Relaxation rate of a birth–death process with stimulated and spontaneous emission

A count n = 0, 1, 2, … rises by one at rate b(n) = 2n²/(n² + 1) + 2(n + 1) (cooperative self-activation + stimulated and spontaneous emission) and falls by one at rate d(n) = 2n + 0.25n(n − 1) (decay + pairwise competition). Bound the generator's gap Δ, with no cut-off on n.

Bounds are rounded outwards (lower ones down, upper ones up), and the constant B in Hardy's inequality is rounded up. Percentages come from the printed bounds.

For any observable f, the differences f(n+1) − f(n) decay under a tridiagonal matrix whose row n is −d(n), a(n) = b(n) + d(n+1), −b(n+1). Constants drop out, so its lowest level is Δ. A positive trial vector with successive ratios v(n) gives Chen's Barta-type bound Δ ≥ inf κ(n), κ = a(n) − d(n)/v(n−1) − b(n+1)v(n).
With v = 1, κ = (n⁵ + 2n⁴ + 3n³ + 2n² − 6n − 4)/[2(n² + 1)(n² + 2n + 2)], and runs −1, −0.1, 0.8, 1.42, 1.96, 2.48, …. Its least value is at n = 0, and gives no bound.

From π(n+1)/π(n) = b(n)/d(n+1), the equilibrium π runs 0.135, 0.135, 0.149, 0.151, 0.135, 0.107, 0.076, 0.050, 0.030, 0.016, 0.0085, 0.0041, …, with median 3. Hardy's inequality gives Δ ≥ 1/(4B), where B is the largest product of a tail's probability and the resistance Σ1/(πb) between it and the median. From the unrounded π, the largest on each side are 0.1345 × 6.083 for n ≤ 0 and 0.2950 × 1.297 for n ≥ 5. So Δ ≥ 1/(4 × 0.819) ≥ 0.305.

To force κ ≥ x, take p(n) = b(n+1)v(n) from the pivots p(n) = a(n) − x − b(n)d(n)/p(n−1). Long values of b, d and a are shown to five digits, but used unrounded:
n | b | d | a | p at x = 1.18, rounded down | at 1.19, up
0 | 2 | 0 | 4 | 2.82 | 2.81
1 | 5 | 2 | 9.5 | 4.773 | 4.752
2 | 7.6 | 4.5 | 15.1 | 6.754 | 6.714
3 | 9.8 | 7.5 | 20.8 | 8.737 | 8.663
4 | 202/17 | 11 | 457/17 | 10.74 | 10.61
5 | 181/13 | 15 | 869/26 | 12.79 | 12.55
6 | 590/37 | 19.5 | 2993/74 | 14.95 | 14.48
7 | 17.96 | 24.5 | 47.96 | 17.34 | 16.39
8 | 1298/65 | 30 | 3638/65 | 20.24 | 18.23
9 | 901/41 | 36 | 5287/82 | 24.2 | 19.89
10 | 2422/101 | 42.5 | 73.480 | – | 21.06
11 | 1585/61 | 49.5 | 5062/61 | – | 20.73
12 | 4058/145 | 57 | 92.986 | – | 14.85
13 | 2549/85 | 65 | 103.49 | – | −28.96
As p(9) ≥ b(10), continue with v = 1. Then κ(10 + j) − 1.18 ≥ (25j⁵ + 1241j⁴ + 24597j³ + 243183j² + 1198292j + 2351402)/[50(j² + 22j + 122)(j² + 20j + 101)] ≥ 0, so Δ ≥ 1.18. The pivot −28.96 shows that a finite block has a level at or below 1.19, so Δ ≤ 1.19.

The same two tests, with x optimized:
pivots kept | tail v | Δ ≥ | Δ ≤ | width over the best upper bound | seconds
3 | 1 | 0.187 | 1.97 | 150% | 0.2
5 | 1 | 0.845 | 1.48 | 53% | 0.1
8 | 1 | 1.149 | 1.248 | 8.3% | 0.1
10 | 1 | 1.1815 | 1.205 | 2.0% | 0.1
13 | 1 | 1.18795 | 1.1898 | 0.16% | 0.2
15 | 1 | 1.18829 | 1.18856 | 0.023% | 0.2
18 | 1 | 1.18833 | 1.18835 | 0.0017% | 0.1

So 1.18833 ≤ Δ ≤ 1.18835, a width of 0.0017% of the upper bound. Hardy reaches 26% of that bound. The test function n has ⟨b⟩/Var n ≈ 10.1/6.16, about 1.38 times that bound (uncertified).